Vibrational levels v = 0 to 4 of ²⁸Si¹⁴N⁺

The ³Π state of ²⁸Si¹⁴N⁺, not rotating and with electron spin ignored, is modelled in cm⁻¹ on the whole line by

H = −7.966 d²/dx² + V, V = 27530y² + 2900y³ − 1900y⁴ − 4100y⁵ + 1400y⁶, y = 1 − e⁻ˣ < 1.

Here x = 2.1(r − 1.671) for a bond length r in Å, and the reduced mass 9.3321 u gives the kinetic coefficient K = 7.966. V was fitted to B3LYP/def2-TZVPP energies from 1.46 to 2.04 Å (rms error 9 cm⁻¹ about its unrounded minimum) and made to keep a single well outside that range; the rounded numbers define H.

Enclose the eigenvalues E₀ < … < E₄. Could a single Morse curve have these 5 levels? All claims are about this model, not about experiment.

Bounds, including derived ones and any figure marked "at least", are rounded outwards (lower ones down, upper ones up). Unless stated otherwise, widths and differences come from the printed numbers.

A lower bound on E₄ from a trial function needs one on E₅ first. The Morse curve M = 25800y² lies under V, since V − M ≈ 1730y² + 2900y³ − 1900y⁴ − 4100y⁵ + 1400y⁶ is never negative for y ≤ 1 (Sturm's theorem). Its levels, 906.6925(v + ½) − 7.966(v + ½)², are lower bounds by the min–max principle: E₀ ≥ 451.3, E₁ ≥ 1342.1, E₂ ≥ 2216.9, E₃ ≥ 3075.8, E₄ ≥ 3918.8 and E₅ ≥ 4745.8.

As trial functions take φ_v = exp(−(58.34 − v)x − 58.6e⁻ˣ) L_v^(116.68 − 2v)(117.2e⁻ˣ), with L a Laguerre polynomial. They are the eigenfunctions of a Morse curve close to 27355(y + 0.0041)², and their mean energies ε and variances σ² are rational. Kato's inequalities, ε − σ²/(β − ε) ≤ E_v ≤ ε + σ²/(ε − α) for E_(v−1) ≤ α < ε < β ≤ E_(v+1), pass each level's best bound so far to its neighbour. Going down, the first step is 4057.663 − 716.6/(4745.8 − 4057.663) for E₄. Going up from E₀ ≤ 466.31, the first step is 1387.266 + 416.0/920.956 for E₁.

v | ε | σ² | lower | upper
0 | 466.303 | 227.8 | 466.05 | 466.31
1 | 1387.266 | 416.0 | 1386.80 | 1387.72
2 | 2292.947 | 347.7 | 2292.55 | 2293.34
3 | 3183.142 | 386.2 | 3182.70 | 3183.58
4 | 4057.663 | 716.6 | 4056.62 | 4058.49

Lehmann's method uses all functions at once: if (H − λ)(H − 4745.8) is negative on a j-dimensional space, at least j levels lie between λ and 4745.8, and as at most 5 lie below that, E_(5−j) > λ. Take exp(−(54.34 + k)x − 58.6e⁻ˣ) for k = 0, …, N − 1, which span φ₀ to φ₄ at N = 5. With Ritz values from above, the widths, in parts per million of the fundamental (921.2 cm⁻¹), are as follows. The first row is the table above, and the others are taken before rounding. Only the first row's time includes optimizing the exponents.

functions | E₀ | E₁ | E₂ | E₃ | E₄ | time
one each | 280 | 1000 | 860 | 960 | 2000 | 500 ms
N = 5 | 0.31 | 12 | 78 | 230 | 1000 | 9 ms
N = 9 | <0.001 | <0.001 | <0.001 | 0.024 | 9.9 | 10 ms
N = 13 | <0.001 | <0.001 | <0.001 | <0.001 | <0.001 | 10 ms

Combining the same 5 functions divides the width by 900 for E₀, and by 2.0 for E₄. For v = 1 and 2, ε is provably below E_v (by up to 0.052), so the mean alone would have been a false upper bound. The best of these enclosures for ²⁸Si¹⁴N⁺, rounded outwards, are:

v | E_v | E_v − 2E_(v−1) + E_(v−2)
0 | [466.07849, 466.07850] | –
1 | [1387.30483, 1387.30484] | –
2 | [2292.99898, 2292.99899] | [−15.53221, −15.53217]
3 | [3183.05667, 3183.05668] | [−15.63648, −15.63644]
4 | [4057.36357, 4057.36358] | [−15.75081, −15.75077]

A Morse spectrum has equal second differences, so these levels are not one. Extrapolating it from the lowest three gives 6E₂ − 8E₁ + 3E₀ for v = 4. That lies in [4057.79063, 4057.79080], and is too high by at least 0.42 cm⁻¹.

Gaps and ratios use the printed bounds unless stated. Intermediate decimals and uncertified values are each rounded from full precision.